The fourth ⁴S level of Fe²³⁺, by projecting the repulsion

Fe²³⁺ has three electrons around a clamped point nucleus of charge Z = 26. In the continuum, H = Σᵢ(pᵢ²/2 − 26/rᵢ) + Σᵢ<ⱼ 1/rᵢⱼ hartree. The sector ⁴S has spin 3/2, L = 0 and even parity, with multiplets at E₁ ≤ E₂ ≤ …. Enclose E₄.

Bounds and ranges are rounded outwards (lower ends down, upper ends up), with the blocks' levels rounded down. The shares kept and each step's gap come from the printed numbers.

Without repulsion the orbitals lie at −338/n², and ⁴S begins with 1s2s3s and 1s2p3p at −460.056; 1s2s4s and 1s2p4p at −443.625; 1s2s5s and 1s2p5p at −436.02. So E₄ ≥ −443.625. As Z → ∞ the fourth level becomes 97.4% 1s2p4p and 2.6% 1s2s4s. The hydrogenic Slater integrals of 1s2p4p, in units of Z, are F⁰ = 59/243, G¹ = 112/2187 for 1s2p; F⁰ = 120149/1953125, G¹ = 270144/48828125 for 1s4p; F⁰ = 1457/26244, F² = 65/6561, G⁰ = 560/177147, G² = 2128/531441 for 2p4p.

For a projector P on pair functions, Cauchy–Schwarz gives 1/r₁₂ ≥ P(P r₁₂ P)⁻¹P (Bazley). With a single function this replaces ⟨1/r₁₂⟩ by 1/⟨r₁₂⟩. At Z = 26 the three pairs of 1s2p4p ⁴S are:
pair | number | ⟨1/r₁₂⟩ | ⟨r₁₂⟩ | share kept
1s2p ³P° | 1 | F⁰ − G¹/3 = 5.869 | 0.2070 | 82%
1s4p ³P° | 1 | F⁰ − G¹/3 = 1.551 | 0.8874 | 73%
2p4p ³S | 1 | F⁰ + 2F²/5 − G⁰ − 2G²/5 = 1.423 | 0.9023 | 78%
Summed over pairs, that keeps 7.07 of a repulsion of 8.84. With 1s2s4s mixed in, the first-order repulsion is 0.34142Z = 8.88.

Let P cover all pairs from 1s–4s, 2p–4p, so that an electron outside this set feels no repulsion. Lower all omitted orbitals of each l to the first of them, written for instance ≥5s (Fox). This comparison Hamiltonian splits into blocks. The inner block, with all three in the set, has 16 states, starting at −451.859, −450.495, −437.018 and −436.071. The others have infinitely degenerate levels. Here are the lowest few, one for each symmetry of the core, which is named by its largest component:
1s2s ³S + ≥5s: −418.142 − 338/25 ≥ −431.662
1s2p ³P° + ≥5p: −417.371 − 338/25 ≥ −430.891
1s + ≥3d, ≥3d: −338.000 − 338/9 − 338/9 ≥ −413.112
No such block undercuts −436.071, so E₄ ≥ −436.071.

Next we add hydrogenic shells or compact orbitals r^(l+j) exp(−20.8r), j = 0, 1, …, whose one-electron levels are also replaced by lower bounds. Compact (1,1) means one s and one p in all. At each step E₄ lies above the lesser of the two block columns, and below full CI in the same orbitals, all verified in interval arithmetic. Gaps are relative to 8.701, the best CI energy's rise above −443.625, and times leave out the integrals and the other moves.
step | added | states | inner block's fourth level | lowest other block | CI | gap | seconds | other moves tried, and their gaps
1 | 1s–4s, 2p–4p | 16 | −436.071 | ³S + ≥5s at −431.662 | −434.662 | 16% | 0.05 | –
2 | compact (1,1) | 40 | −435.450 | ³S + ≥5s at −431.274 | −434.707 | 8.5% | 0.02 | 5s, 5p: 13%
3 | compact (2,2,1) | 90 | −435.196 | ³S + ≥5s at −431.216 | −434.769 | 4.9% | 0.03 | 5s, 5p: 5.6%
4 | 5s, 5p | 155 | −435.115 | ³S + ≥6s at −427.084 | −434.879 | 2.7% | 0.06 | compact (3,3,2,1): 3.0%; 3d: 4.8%
5 | compact (3,3,2,1) | 288 | −435.026 | ³S + ≥6s at −427.069 | −434.899 | 1.5% | 0.2 | 6s, 6p: 2.3%; 3d: 2.6%
6 | compact (5,4,3,2) | 576 | −434.984 | ³S + ≥6s at −427.062 | −434.912 | 0.83% | 0.2 | 6s, 6p: 1.2%; 3d: 1.4%
7 | compact (7,6,5,4,3) | 1637 | −434.955 | ³S + ≥6s at −427.056 | −434.921 | 0.39% | 0.4 | 6s, 6p: 0.69%; 3d: 0.75%
8 | 3d | 1816 | −434.945 | ³S + ≥6s at −427.056 | −434.921 | 0.28% | 0.4 | 6s, 6p: 0.34%
9 | 6s, 6p | 2177 | −434.943 | ³S + ≥7s at −424.565 | −434.923 | 0.23% | 0.5 | 4d: 0.24%
10 | 4d | 2396 | −434.941 | ³S + ≥7s at −424.565 | −434.923 | 0.21% | 0.4 | 7s, 7p: 0.23%
11 | 7s, 7p | 2830 | −434.941 | ³S + ≥8s at −422.949 | −434.924 | 0.20% | 0.5 | –
Thus −434.941 ≤ E₄ ≤ −434.924, from step 11.

These diagnostics are uncertified, and use unrounded values. The last CI state's repulsion of 8.52 comes mainly from the pair symmetries below. The fourth column is the share that the projection misses in each step's own CI state. The last is how far the fourth inner level, whichever state that then is, falls if this symmetry's repulsion is dropped.
symmetry | pairs | repulsion | missed at steps 1–11 | fall
³P° | 1.95 | 6.99 | 15%, 3.8%, 1.5%, 1.2%, 0.64%, 0.39%, 0.19%, 0.17%, 0.17%, 0.17%, 0.17% | 1.21
³S | 1.05 | 1.53 | 19%, 10%, 5.7%, 4.1%, 2.3%, 1.4%, 0.94%, 0.34%, 0.33%, 0.20%, 0.20% | 1.38
In all 0.015 is missed, 80% of it in ³P° pairs, against a last gap of 0.017. Traces aside, the CI state (in brackets, the inner block's) has 1.050 (1.050) s and 1.950 (1.950) p electrons, and in unscreened orbitals it includes 94.7% (94.7%) 1s2p4p, 2.3% (2.3%) 1s2s4s, 1.6% (1.6%) 1s2p5p and 0.60% (0.59%) 1s2p3p.

The ⁴S continuum starts at the lowest ³S level of Fe²⁴⁺, which a separate calculation puts in [−417.662, −417.661]. So E₄ is bound by 17.262 to 17.280 hartree (469.72 to 470.22 eV). Step 11's other eigenvalues put E₁ in [−451.003, −450.994], E₂ in [−449.277, −449.258] and E₃ in [−436.187, −436.179]. With the inner block's next level in place of its fourth, the lower bound on E₅ first clears −434.924 at step 1, with −431.662, and reaches −429.443 at step 11, which proves E₅ − E₄ ≥ 5.481.

Beyond first order, Δ = E₄ + (21/32)Z² − 0.34142Z lies in [−0.193, −0.175]. Projection and CI at other charges give:
Si¹¹⁺, Z = 14 (1s–8s, 2p–8p, 3d–4d + 25 compact): E₄ in [−124.0304, −124.0226], Δ in [−0.1853, −0.1774]
Ar¹⁵⁺, Z = 18 (1s–8s, 2p–8p, 3d–4d + 25 compact): E₄ in [−206.667, −206.656], Δ in [−0.188, −0.176]